Sturmian bounds for He₃H₂⁷⁺ as a piece of the triangular lattice

Nuclei 1–5, of charges 2, 1, 2, 2, 1, are fixed in the xy plane at (0,1), (1,0), (1,2), (3,2) and (5,2), with x in units of 0.5 and y in units of 0.5√3. An electron in ℝ³, at distances r₁, …, r₅ from them, has H = −½Δ − 2/r₁ − 1/r₂ − 2/r₃ − 2/r₄ − 1/r₅ in atomic units. We enclose its ground energy E.

Bounds are rounded outwards (lower ones down, upper ones up), and the ratios Mv/v up for E's lower bound and down for its upper one. Gaps and percentages of −E come from the printed bounds.

The point group is Cs, and no two sites are equivalent. The table gives the distances Rᵢⱼ, the potential of the other charges Zⱼ, and ⟨H⟩ (rounded up) in each nucleus's own 1s orbital. Distances, overlaps and matrices are shown rounded, but used unrounded.
site | to 1 | to 2 | to 3 | to 4 | to 5 | Σ Zⱼ/Rᵢⱼ | 1s energy
1 | 0 | 1 | 1 | 1.73 | 2.65 | 4.53 | −6.36
2 | 1 | 0 | 1.73 | 2 | 2.65 | 4.53 | −4.33
3 | 1 | 1.73 | 0 | 1 | 2 | 5.08 | −6.85
4 | 1.73 | 2 | 1 | 0 | 1 | 4.65 | −6.48
5 | 2.65 | 2.65 | 2 | 1 | 0 | 4.13 | −4.01
Site 3 gives E ≤ −6.85, and merging all 8 units of charge gives E ≥ −32.

In the inner product of −½Δ + k²/2, k/rᵢ = Σₙ Pᵢₙ/n, where Pᵢₙ projects on the n² Sturmians of shell n about site i (hydrogen orbitals, all with exponent k). So H ≥ −k²/2 exactly when K = Σ ZᵢPᵢₙ/n is at most k (Birman–Schwinger). Past shell N, replacing 1/n by 1/(N+1) raises K and gives a lower bound on E, while replacing it by 0 gives an upper bound. As Σₙ Pᵢₙ = 1, either leaves a finite matrix.

For N = 1, K ≤ 4 + ½Σ ZᵢPᵢ₁, and that sum's nonzero eigenvalues are those of Mᵢⱼ = S(Rᵢⱼ)Zⱼ, with the overlap S(R) = (1+kR)e^(−kR). For a positive v, the top one lies between the least and greatest (Mv)ᵢ/vᵢ (Collatz–Wielandt). At k = 5.1, S(1) = 0.037, S(1.73) = 0.0014 and the rest are under 0.0005. Here are M and a v:
M | 1 | 2 | 3 | 4 | 5 | v | Mv/v
1 | 2 | 0.037 | 0.074 | 0.003 | <0.001 | 1 | 2.115
2 | 0.074 | 1 | 0.003 | 0.001 | <0.001 | 1 | 1.079
3 | 0.074 | 0.001 | 2 | 0.074 | <0.001 | 1 | 2.151
4 | 0.003 | <0.001 | 0.074 | 2 | 0.037 | 1 | 2.115
5 | <0.001 | <0.001 | 0.001 | 0.074 | 1 | 1 | 1.076
So K ≤ 4 + 2.151/2 ≤ 5.1, and E ≥ −13.005.
For the upper bound, K ≥ Σ ZᵢPᵢ₁. At k = 2.75, S(1) = 0.240, S(1.73) = 0.049, S(2) = 0.027 and S(2.65) = 0.0057. Here are M and a v:
M | 1 | 2 | 3 | 4 | 5 | v | Mv/v
1 | 2 | 0.240 | 0.479 | 0.098 | 0.006 | 4 | 2.759
2 | 0.479 | 1 | 0.098 | 0.053 | 0.006 | 1 | 3.628
3 | 0.479 | 0.049 | 2 | 0.479 | 0.027 | 5 | 2.782
4 | 0.098 | 0.027 | 0.479 | 2 | 0.240 | 4 | 2.764
5 | 0.011 | 0.006 | 0.053 | 0.479 | 1 | 1 | 3.235
So K reaches 2.759 ≥ 2.75, and E ≤ −3.78125.

More shells, with k tuned, give these bounds in interval arithmetic. Only functions invariant under Cs are needed, as the ground state is positive.
N | functions | tail 8/(N+1) | lower | upper | gap/(−E) | time
1 | 5 | 4 | −12.8 | −3.8 | 121% | 50 ms
2 | 20 | 8/3 | −8.91 | −5.24 | 49% | 50 ms
3 | 50 | 2 | −7.92 | −6.36 | 21% | 50 ms
4 | 100 | 8/5 | −7.65 | −6.96 | 9.3% | 60 ms
6 | 280 | 8/7 | −7.52 | −7.34 | 2.4% | 0.1 s
8 | 600 | 8/9 | −7.481 | −7.410 | 0.95% | 0.4 s
12 | 1820 | 8/13 | −7.464 | −7.440 | 0.32% | 5.9 s
From N = 8 to 12 the gap falls like N^−2.7. The upper bound passes site 3's −6.85 by N = 4. An uncertified Ritz calculation in 278 Gaussians gives −7.455.

A cut only misprices the weight beyond it. Here, uncertified, are the N = 12 trial state's weights ⟨Pᵢₙ⟩ in percent, the Gaussians' ⟨1/rᵢ⟩ = −∂E/∂Zᵢ, and the same derivative of the N = 2 lower bound.
site | n=1 | 2 | 3 | 4 | 5 | 6 | n>6 | ⟨1/rᵢ⟩ | at N=2
1 | 20.6 | 24.7 | 27.2 | 16.3 | 5.2 | 2.1 | 3.9 | 1.22 | 1.87
2 | 1.4 | 8.1 | 22.8 | 30.0 | 20.1 | 7.6 | 10.0 | 0.683 | 1.21
3 | 50.3 | 30.6 | 12.2 | 4.2 | 1.0 | 0.5 | 1.2 | 1.82 | 2.49
4 | 22.6 | 24.6 | 27.2 | 15.5 | 4.7 | 1.8 | 3.6 | 1.26 | 1.84
5 | 0.6 | 4.2 | 14.0 | 23.4 | 23.4 | 15.9 | 18.5 | 0.575 | 1.19
So ⟨−½Δ⟩ ≈ −7.455 + 2×1.22 + 0.683 + 2×1.82 + 2×1.26 + 0.575 ≈ 2.4. Cutting only some sites from 8 shells to 2 drops the lower bound from −7.481 to −7.818 for {5} (4.5% of −E), −7.733 for {2} (3.4%), −7.730 for {1} (3.3%), −7.712 for {4} (3.1%) and −7.546 for {3} (0.87%).

Taking one nucleus away, with the others fixed, releases its repulsion less the rise in E:
removed | N | new E | repulsion lost | net energy released
1 | 10 | [−5.708, −5.679] | [9.065, 9.066] | [7.280, 7.334]
2 | 10 | [−6.816, −6.785] | [4.532, 4.533] | [3.853, 3.909]
3 | 10 | [−4.845, −4.810] | [10.154, 10.155] | [7.500, 7.560]
4 | 10 | [−5.667, −5.632] | [9.309, 9.310] | [7.477, 7.537]
5 | 10 | [−6.919, −6.892] | [4.133, 4.134] | [3.561, 3.613]
These bounds don't decide whether losing 3 or 4 releases most.